Choosing N-representability conditions beyond P, Q and G: 7 electrons in 6 orbitals of VF₂(CO)₂

VF₂(CO)₂, tetrahedral at the metal. Bond lengths in Å: C4–O5, C6–O7 1.15. We keep 7 electrons in 6 delocalized ROHF/6-31G orbitals of the doublet, named by their main parts, and freeze the other 62. Filled in the mean field: 1 = π(C4–O5) − π(C6–O7) + d(V), 2 = π(C4–O5) + π(C6–O7), 3 = d(V). Half filled: 4 = dxy(V). Empty: 5 = π*(C4–O5) + π*(C6–O7), 6 = π*(C4–O5) − π*(C6–O7).

H = Σ h_pq E_pq + ½ Σ (pq|rs)(E_pq E_rs − δ_qr E_ps), where E_pq = a_p†a_q + b_p†b_q, and a and b annihilate up and down electrons. Our bounds are for this finite model, defined by these rounded integrals, with h_pq = h_qp, (pq|rs) = (qp|rs) = (rs|pq) and all others zero. All energies are in millihartree.
h11 = −2195, h22 = −2179, h33 = −2304, h44 = −2370, h55 = −1815, h66 = −1882, h13 = −59, h16 = 13, h25 = −17, h36 = 169
(11|11) = 358, (11|22) = 367, (11|33) = 236, (11|44) = 206, (11|55) = 329, (11|66) = 304, (22|22) = 376, (22|33) = 225, (22|44) = 193, (22|55) = 329, (22|66) = 301, (33|33) = 502, (33|44) = 542, (33|55) = 266, (33|66) = 339, (44|44) = 707, (44|55) = 243, (44|66) = 337, (55|55) = 367, (55|66) = 344, (66|66) = 352
(12|12) = 247, (13|13) = 35, (14|14) = 1, (15|15) = 72, (16|16) = 58, (23|23) = 26, (25|25) = 76, (26|26) = 57, (34|34) = 21, (35|35) = 34, (36|36) = 90, (45|45) = 1, (46|46) = 7, (56|56) = 173
(11|13) = −41, (11|16) = −32, (11|25) = −45, (11|36) = 44, (22|13) = −48, (22|16) = −38, (22|25) = −53, (22|36) = 51, (33|13) = 58, (33|16) = 2, (33|25) = 27, (33|36) = −132, (44|13) = 74, (44|16) = 5, (44|25) = 37, (44|36) = −168, (55|13) = −4, (55|16) = 24, (55|25) = 21, (55|36) = 35, (66|13) = 16, (66|16) = 22, (66|25) = 28, (66|36) = −16
(12|15) = −52, (12|23) = −66, (12|26) = −49, (12|35) = 84, (12|56) = 174, (13|16) = 32, (13|25) = 43, (13|36) = −37, (14|34) = 4, (14|46) = −2, (15|23) = 36, (15|26) = 64, (15|35) = −5, (15|56) = 14, (16|25) = 65, (23|26) = 33, (23|35) = −17, (23|56) = −28, (25|36) = −17, (26|35) = −6, (26|56) = 9, (34|46) = −11, (35|56) = 73

How cheaply can we bound the energy E of the lowest doublet to within 0.7? The variational 2-RDM (two-electron reduced density matrix) lower bound, or bootstrap, is a semidefinite program. Its unknowns are the one- and two-body moments (expectation values), and it minimizes ⟨H⟩ under conditions that the true state meets. The moments that it finds, the minimizer, need not be those of any state. They can be taken real, and averaged over spin rotations and the changes of orbitals' signs that leave H unchanged. For an open shell, averaging over rotations makes the program smaller but the bound weaker. We start with the sum rules ⟨N⟩ = 7, ⟨E_pq N⟩ = 7⟨E_pq⟩ and ⟨S²⟩ = ¾, and with ⟨O†O⟩ ≥ 0 for every O that removes two electrons (the P condition), adds two (Q) or moves one (G). At each step we try further conditions, going on to larger ones, up to a limit, if none gains much. We shortlist them by their results, and from that list keep the cheapest that meets the target, or else the cheapest that gains at least two thirds as much as the best.

For orbital 1, say, α1 = a1†a1, β1 = b1†b1, α1′ = 1 − α1, n1 = E11, m1 = 2 − n1, q1 = n1 − 1, S1 is its spin, and z1, s1 and d1 project on zero, single and double occupation. A configuration lists the number of electrons in each orbital. The upper bound comes from a trial state, here the lowest doublet eigenvector, at −9979.32. Its main configurations, with their weights rounded down, are 222100 94.7%, 112111 1.4%, 220102 1.3%, 202120 0.52%, 022120 0.48%, 221101 0.47%. Numbers are computed in floating point unless they are called proved. Proved bounds are rounded outwards. Unproved energies and gains can be off by 1 in their last digit, as we round them so that they add up. Working uses the printed numbers, an expectation value given without working uses the unrounded moments, and a 0 may be a small number rounded.

Step 1. P, Q and G give −9989.19, which leaves a gap of 9.87. We show a few of the moments, rounded, in units of 10⁻⁴. We mostly pick ones that differ a lot from the trial state's, or that a test below depends on.
moment | meaning | trial state | minimizer
d6 | orbital 6 doubly occupied | 186 | 294
q4 | excess electrons in dxy(V) | 0 | 339
s4 | dxy(V) singly occupied | 10000 | 9657
z3 | d(V) empty | 138 | 255
S4·S6 | spin correlation of dxy(V) and orbital 6 | −35 | −128
E63 | an electron from d(V) to orbital 6 | 437 | 666
E63² | a pair from d(V) to orbital 6 | −2275 | −2964
Against the trial state, the minimizer changes the terms of H that move no electrons by +19.3. Among the others, it saves most on moving an electron from d(V) to orbital 6 (−8.2), then a pair from d(V) to orbital 6 (−6.2), then two electrons from orbitals 1 and 2 to orbitals 5 and 6 (−5.1).

Erdahl's T1 condition is ⟨O†O + OO†⟩ ≥ 0 for any sum O of products of three annihilators. The three-body terms cancel. T2 is like T1, but for products of a creator followed by two annihilators. The negative eigenvalues of the whole T1 matrix, over spin orbitals, add up to −2672 in those units, with most weight on products of the orbitals 346 (10%), 136 (9%), 356 (9%) and 236 (9%). Those of T2 add up to −11907, led by 6†36 (4%), 3†16 (4%), 3†26 (4%) and 5†36 (4%).

To find the numbered tests, we scan thousands of simple inequalities at the minimizer, and pick a few that it breaks, favouring short ones with a large estimated gain.

(1) The spin of orbital 6 can't pair fully with d(V), dxy(V) and orbital 5 at once. They have spin j ≤ 3/2, and its product with a spin ½ is at least −(j + 1)/2. So S6·(S3 + S4 + S5) ≥ −(5/4) s6.
⟨(5/4) s6 + S3·S6 + S4·S6 + S5·S6⟩ = (5/4)(109) + (−69) + (−128) + (−60) ≈ −121, which is impossible. The trial state gives 122. Mixing in 121/243 ≈ 50% of the trial state would repair it, so alone it can close at most that much of the gap.

(2) An odd number of electrons in dxy(V) leaves a net spin. With Y = q4 and T = 2 S3 + S4 + 2 S6, Y + 2Tz is odd, so its square is at least 1, and averaging over rotations gives 3Y² + 4T² ≥ 3.
⟨Y²⟩ = ⟨1 − s4⟩ = 10000 − 9657 = 343
⟨T²⟩ = ⟨3 s3 + ¾ s4 + 3 s6 + 4 S3·S4 + 8 S3·S6 + 4 S4·S6⟩ = 3(139) + ¾(9657) + 3(109) + 4(−40) + 8(−69) + 4(−128) ≈ 6763
⟨3Y² + 4T² − 3⟩ = 3(343) + 4(6763) − 30000 = −1919, which is impossible. The trial state gives 2622.

Braces limit O to some orbitals. Three sets in braces give the orbitals for each of O's three factors. We can ask that a few orbitals have a positive reduced density matrix, with only the electron numbers and spins that the other orbitals can complete. Its higher moments are new unknowns, shared with any other condition on those orbitals.
A condition's cost is its number of Lagrange multipliers: one for an equation or inequality, and r(r + 1)/2 for each spin block with r rows, which makes 2034 for P, Q and G. Its least eigenvalue is that of its matrix at the current minimizer, in the moments' units, with a row for each distinct product of operators. Its gain is the rise in the bound when we add it and solve again. A density matrix has a row for each allowed state. Higher moments are chosen to make the least eigenvalue as large as possible, even where kept conditions share them.
To search for good orbitals for a type of condition, we estimate the gains of many choices, solve with up to three of the most promising, and list the best. Other candidates may just take the orbitals of a numbered test. In all we solve with 16 conditions, and list 8.
condition | cost | least eigenvalue | gain
(1) alone | 1 | – | 0.42
T1 on {1,3,6} | 37 | −68 | 0.34
T2 on {4,6} | 39 | −31 | 0.08
T2 on {5,6}†{3}{5,6} | 46 | −74 | 0.35
(2) for every choice of orbitals | 60 | – | 0.29
density matrix of {3,4,6} | 104 | −8.9 | 2.95
T1 on {3}{1,2,6}{1,2,5,6} | 141 | −119 | 1.59
density matrices of all pairs | 225 | −29 | 0.19
We keep the density matrix of {3,4,6}, and the gap falls to 6.92.

Step 2.
moment | meaning | trial state | minimizer
q4 | excess electrons in dxy(V) | 0 | 236
s4 | dxy(V) singly occupied | 10000 | 9763
m3n6 | holes in d(V) times electrons in orbital 6 | 605 | 970
S4·S5 | spin correlation of dxy(V) and orbital 5 | −5 | 106
E63 | an electron from d(V) to orbital 6 | 437 | 657

The negative eigenvalues of T1 add up to −2192, led by 136 (13%), 145 (8%), 356 (8%) and 245 (8%). Those of T2 add up to −10031, led by 2†36 (4%), 5†36 (4%), 1†36 (3%) and 6†16 (3%).

(3) The spin of dxy(V) can couple to orbital 5 only while that holds one electron, and S4·S5 is −¾ in a singlet and ¼ in a triplet. So S4·S5 ≤ ¼ s5.
⟨¼ s5 − S4·S5⟩ = ¼(180) − 106 = −61, which is impossible. The trial state gives 49. So alone it can close at most 61/110 ≈ 55% of the gap.

(4) An odd number of electrons in orbitals 1, 3 and 6 leaves a net spin. With Y = m1 + m3 − n6 − 1 and T = S1 + S3 + S6, Y + 2Tz is odd, so 3Y² + 4T² ≥ 3.
⟨Y²⟩ = ⟨1 − m1 − m3 + 3 n6 + 2 z1 + 2 z3 + 2 d6 + 2 m1m3 − 2 m1n6 − 2 m3n6⟩ = 10000 − 417 − 565 + 3(639) + 2(101) + 2(192) + 2(237) + 2(226) − 2(462) − 2(970) = 9583
⟨T²⟩ = ⟨¾ s1 + ¾ s3 + ¾ s6 + 2 S1·S3 + 2 S1·S6 + 2 S3·S6⟩ = ¾(214) + ¾(181) + ¾(165) + 2(−52) + 2(−26) + 2(−63) = 138
⟨3Y² + 4T² − 3⟩ = 3(9583) + 4(138) − 30000 = −699, which is impossible. The trial state gives 1741.

Doublet or quartet limits O to that spin.
We solve with 17 conditions, and list 8.
condition | cost | least eigenvalue | gain
(3) alone | 1 | – | 0.04
(4) for every choice of orbitals | 20 | – | 0.05
T1 on {1,3,6} | 37 | −69 | 0.43
quartet T2 on {3,5,6} | 45 | −43 | 0.20
T1 on {3}{1,2}{5,6} | 46 | −57 | 0.60
density matrix of {1,3,6} | 104 | −5.1 | 0.73
T1 on {3}{1,2,6}{1,2,5,6} | 141 | −79 | 1.33
T2 on {2,5,6}†{6}{3,5,6} | 141 | −51 | 0.38
We keep T1 on {3}{1,2,6}{1,2,5,6}, and the gap falls to 5.59.

Step 3.
moment | meaning | trial state | minimizer
q4 | excess electrons in dxy(V) | 0 | 189
s4 | dxy(V) singly occupied | 10000 | 9809
m3n6 | holes in d(V) times electrons in orbital 6 | 605 | 925
E63 | an electron from d(V) to orbital 6 | 437 | 640
E32² | a pair from orbital 2 to d(V) | 139 | 193

The negative eigenvalues of T1 add up to −1379, led by 145 (14%), 245 (10%), 345 (6%) and 136 (6%). Those of T2 add up to −6717, led by 5†36 (5%), 6†45 (4%), 3†16 (3%) and 6†15 (3%).

(5) This tests the amplitude for moving a pair from orbital 2 to d(V) with the T1 operators u = a3b3a6, v = a1b1a6 and w = a2b2a6, writing (u,v) for ⟨u†v + vu†⟩.
(u,u) = ⟨α3β3α6 + α3′β3′α6′⟩ = ⟨½ n6 + z3 − ½ m3n6⟩ = ½(672) + 168 − ½(925) = 41.5
(v,v) = ⟨α1β1α6 + α1′β1′α6′⟩ = ⟨½ n6 + z1 − ½ m1n6⟩ = ½(672) + 96 − ½(448) = 208
(w,w) = ⟨α2β2α6 + α2′β2′α6′⟩ = ⟨½ n6 + z2 − ½ m2n6⟩ = ½(672) + 92 − ½(471) = 192.5
(u,v) = ⟨a3†b3†b1a1⟩ = ⟨½ E31²⟩ = ½(174) = 87
(u,w) = ⟨a3†b3†b2a2⟩ = ⟨½ E32²⟩ = ½(193) = 96.5
(v,w) = ⟨a2†b2†b1a1⟩ = ⟨½ E21²⟩ = ½(161) = 80.5
For O = 3u − v − w, (O,O) = 9(41.5) + 208 + 192.5 − 6(87) − 6(96.5) + 2(80.5) = −166, which is impossible. The trial state gives 967. So alone it can close at most 166/1133 ≈ 15% of the gap.

We solve with 14 conditions, and list 7.
condition | cost | least eigenvalue | gain
(5) alone | 1 | – | 0.02
T1 on {1,3,6} | 37 | −32 | 0.07
quartet T2 on {3,5,6} | 45 | −29 | 0.12
T1 on {6}{1,2,3}{1,2,3} | 51 | −22 | 0.04
T2 on {5,6}†{3,5}{3,5,6} | 157 | −30 | 0.09
T1 on {1,2}{5,6}{3,5,6} | 157 | −50 | 0.99
doublet T1 on {1,2}{3,5,6}{3,5,6} | 171 | −51 | 1.93
We keep doublet T1 on {1,2}{3,5,6}{3,5,6}, and the gap falls to 3.66.

Step 4.
moment | meaning | trial state | minimizer
m1n5 | holes in orbital 1 times electrons in orbital 5 | 356 | 455
m2n5 | holes in orbital 2 times electrons in orbital 5 | 400 | 526
S1·S4 | spin correlation of orbital 1 and dxy(V) | 1 | −82
S4·S5 | spin correlation of dxy(V) and orbital 5 | −5 | 77
E63 | an electron from d(V) to orbital 6 | 437 | 563
Against the trial state, the minimizer changes the terms of H that move no electrons by +3.8. Among the others, it saves most on moving an electron from d(V) to orbital 6 (−3.1), then two electrons from orbital 2 and d(V) to orbitals 5 and 6 (−1.9), then a pair from d(V) to orbital 5 (−1.8).

The negative eigenvalues of T1 add up to −1034, led by 145 (13%), 125 (12%), 245 (12%) and 356 (7%). Those of T2 add up to −5800, led by 5†36 (3%), 6†15 (3%), 1†36 (3%) and 1†14 (3%).

(6) This tests the amplitude for moving two electrons from orbitals 2 and 5 to d(V) and orbital 6 with the T1 operators u = a1a2a5 and v = a1a3a6.
(u,u) = ⟨α1α2α5 + α1′α2′α5′⟩ = ⟨½ n5 + ¼ m1m2 − ¼ m1n5 − ¼ m2n5 + ⅓ S1·S2 + ⅓ S1·S5 + ⅓ S2·S5⟩ = ½(465) + ¼(222) − ¼(455) − ¼(526) + ⅓(−100) + ⅓(6) + ⅓(−40) ≈ −1.9, which is already impossible
(v,v) = ⟨α1α3α6 + α1′α3′α6′⟩ = ⟨½ n6 + ¼ m1m3 − ¼ m1n6 − ¼ m3n6 + ⅓ S1·S3 + ⅓ S1·S6 + ⅓ S3·S6⟩ = ½(621) + ¼(145) − ¼(382) − ¼(785) + ⅓(−7) + ⅓(−13) + ⅓(−20) ≈ 42
(u,v) = ⟨a3†a6†a5a2⟩ = ⟨⅙ E32E65 − ⅙ E62E35⟩ = ⅙(139) − ⅙(−27) ≈ 27.7
For O = 2u − v, (O,O) = 4(−1.9) + 42 − 4(27.7) ≈ −76, which is impossible. The trial state gives 60. So alone it can close at most 76/136 ≈ 56% of the gap.

We solve with 26 conditions, and list 12. From a long list like this one we also drop some at random, but never the best of all.
condition | cost | least eigenvalue | gain
(6) alone | 1 | – | 0.08
(6) with any coefficients | 3 | −15 | 0.08
T1 on {2,4,5} | 37 | −49 | 0.01
doublet T1 on {5}{1,2}{1,2,3,5} | 55 | −27 | 0.13
T2 on {1,3}†{1,3}{1,3,6} | 157 | −35 | 0.14
T1 on {1,2}{5,6}{3,5,6} | 157 | −1.7 | 0.02
T1 on {1,6}{2,5}{1,3,6} | 157 | −45 | 0.44
T1 on {1,2,3,5} | 220 | −39 | 0.25
density matrices of all pairs | 225 | −19 | 0.00
T2 on {5,6}†{5,6}{1,2,3} | 378 | −21 | 0.16
T1 on {2,5}{1,3,5,6}{1,3,5,6} | 451 | −51 | 1.03
quartet T2 on {1,2,3,5,6}†{1,5,6}{3,5,6} | 465 | −39 | 0.40
The last addition has cut the gain of T1 on {1,2}{5,6}{3,5,6} from 0.99 to 0.02. We keep T1 on {2,5}{1,3,5,6}{1,3,5,6}, and the gap falls to 2.63.

Step 5.
moment | meaning | trial state | minimizer
q4 | excess electrons in dxy(V) | 0 | 85
z1 | orbital 1 empty | 74 | 87
S1·S4 | spin correlation of orbital 1 and dxy(V) | 1 | −117
S4·S5 | spin correlation of dxy(V) and orbital 5 | −5 | 103
E63 | an electron from d(V) to orbital 6 | 437 | 532

The negative eigenvalues of T1 add up to −670, led by 145 (23%), 245 (20%), 445 (7%) and 346 (6%). Those of T2 add up to −3861, led by 1†14 (5%), 5†36 (4%), 6†45 (4%) and 5†45 (3%).

(7) W = 2 S1·S2 + S1·S4 vanishes unless orbital 1 has an unpaired electron. If only orbital 2 has one too, W ≥ −3/2, and if only 4 has, W ≥ −¾. If both have, W is ¾ in the quartet and −¾ ± ½√3 in the doublets. So, rounding down, W ≥ −(13/8) s1.
⟨(13/8) s1 + 2 S1·S2 + S1·S4⟩ = (13/8)(160) + 2(−116) + (−117) = −89, which is impossible. The trial state gives 48. So alone it can close at most 89/137 ≈ 65% of the gap.

(8) This tests a diagonal element of T1 on dxy(V) and orbital 5, with u = a4b4a5.
(u,u) = ⟨α4β4α5 + α4′β4′α5′⟩ = ⟨½ − ½ q4 − ½ s4 + ½ q4n5⟩ = 5000 − ½(85) − ½(9904) + ½(−56) = −22.5, which is impossible. The trial state gives 0.

T2′ extends T2 by letting each of its two squares add its own single annihilators, on any of the same orbitals, to O. The stability condition is ⟨[O†, [H, O]]⟩ ≥ 0 for every combination O of the E_pq, which keeps N and S and so can't lower the energy.
We solve with 41 conditions, and list 12.
condition | cost | least eigenvalue | gain
(7) alone | 1 | – | 0.02
(8) alone | 1 | – | 0.03
T1 on {4}{4}{5} | 1 | −22 | 0.03
T2 on {4,5} | 39 | −40 | 0.00
T1 on {1,6}{2,5}{1,3,6} | 157 | 0 | 0.00
stability condition | 666 | – | 0.00
T1 on {1,3,6}{1,2,3,5}{2,3,5,6} | 796 | −26 | 0.52
T1 on {1,2,3,5,6} | 875 | −26 | 0.53
all of T1 | 2695 | −91 | 0.64
T2 on {1,5,6}†{1,3,5,6}{2,3,5,6} | 2880 | −27 | 0.19
T2′ on {1,3,4,6} | 2928 | −55 | 0.71
T2 on {1,2,3,5,6}†{2,3,6}{1,2,3,5,6} | 6600 | −46 | 1.09
We keep T2 on {1,2,3,5,6}†{2,3,6}{1,2,3,5,6}, and the gap falls to 1.54.

Step 6.
moment | meaning | trial state | minimizer
z2 | orbital 2 empty | 79 | 80
S1·S4 | spin correlation of orbital 1 and dxy(V) | 1 | −79
S2·S4 | spin correlation of orbital 2 and dxy(V) | 0 | 78
E63 | an electron from d(V) to orbital 6 | 437 | 490
E53² | a pair from d(V) to orbital 5 | −368 | −640

The negative eigenvalues of T2 add up to −1204, led by 2†24 (9%), 1†14 (7%), 6†46 (5%) and 3†34 (5%).

(9) The spin of dxy(V) can couple to orbital 2 only while that holds one electron. So S2·S4 ≤ ¼ s2.
⟨¼ s2 − S2·S4⟩ = ¼(184) − 78 = −32, which is impossible. The trial state gives 44. So alone it can close at most 32/76 ≈ 42% of the gap.

We solve with 12 conditions, and list 7.
condition | cost | least eigenvalue | gain
(9) alone | 1 | – | 0.00
density matrix of {2,4} | 15 | −16 | 0.00
density matrices of all pairs | 225 | −16 | 0.01
T2 on {1,2,4} | 423 | −37 | 0.00
density matrix of {1,3,4,6} | 846 | −1.1 | 0.94
quartet T2 on {1,2,3,5,6} | 1275 | −5.0 | 0.06
T2′ on {1,3,4,6} | 2928 | −33 | 0.31
We keep the density matrix of {1,3,4,6}, and the gap falls to 0.60.

These six additions cost 8313, and meet the target. Leaving out each addition in turn would lose 0.00, 0.00, 0.00, 0.20, 0.61 and 0.94. So doublet T1 on {1,2}{3,5,6}{3,5,6}, the costliest that the target can spare, could now be dropped, which would save 171 and leave a gap of 0.60. For comparison, P, Q and G would leave 3.79 with all of T1 at a cost of 2695, or 0.35 with all of T2′ at a cost of 30201.

For the member of the multiplet with Sz = S, which S₊ annihilates, instead of the average over rotations, P, Q and G alone would cost 5772 and leave an energy gap of 6.67.

For the conditions that we kept, the Lagrange multipliers write H as a constant plus terms with nonnegative expectation values (a sum-of-squares certificate, too long to print). Rounding them and the trial state, checking in exact arithmetic and rounding the result outwards proves −9979.93 ≤ E ≤ −9979.32.
Evaluating the certificate in the trial state shows where the remaining gap is, rounded so as to add up: 0.03 in Q, 0.13 in G, 0.02 in T1 on {2,5}{1,3,5,6}{1,3,5,6}, 0.26 in T2 on {1,2,3,5,6}†{2,3,6}{1,2,3,5,6} and 0.16 in the density matrix of {1,3,4,6}. The other conditions have under 0.01 each.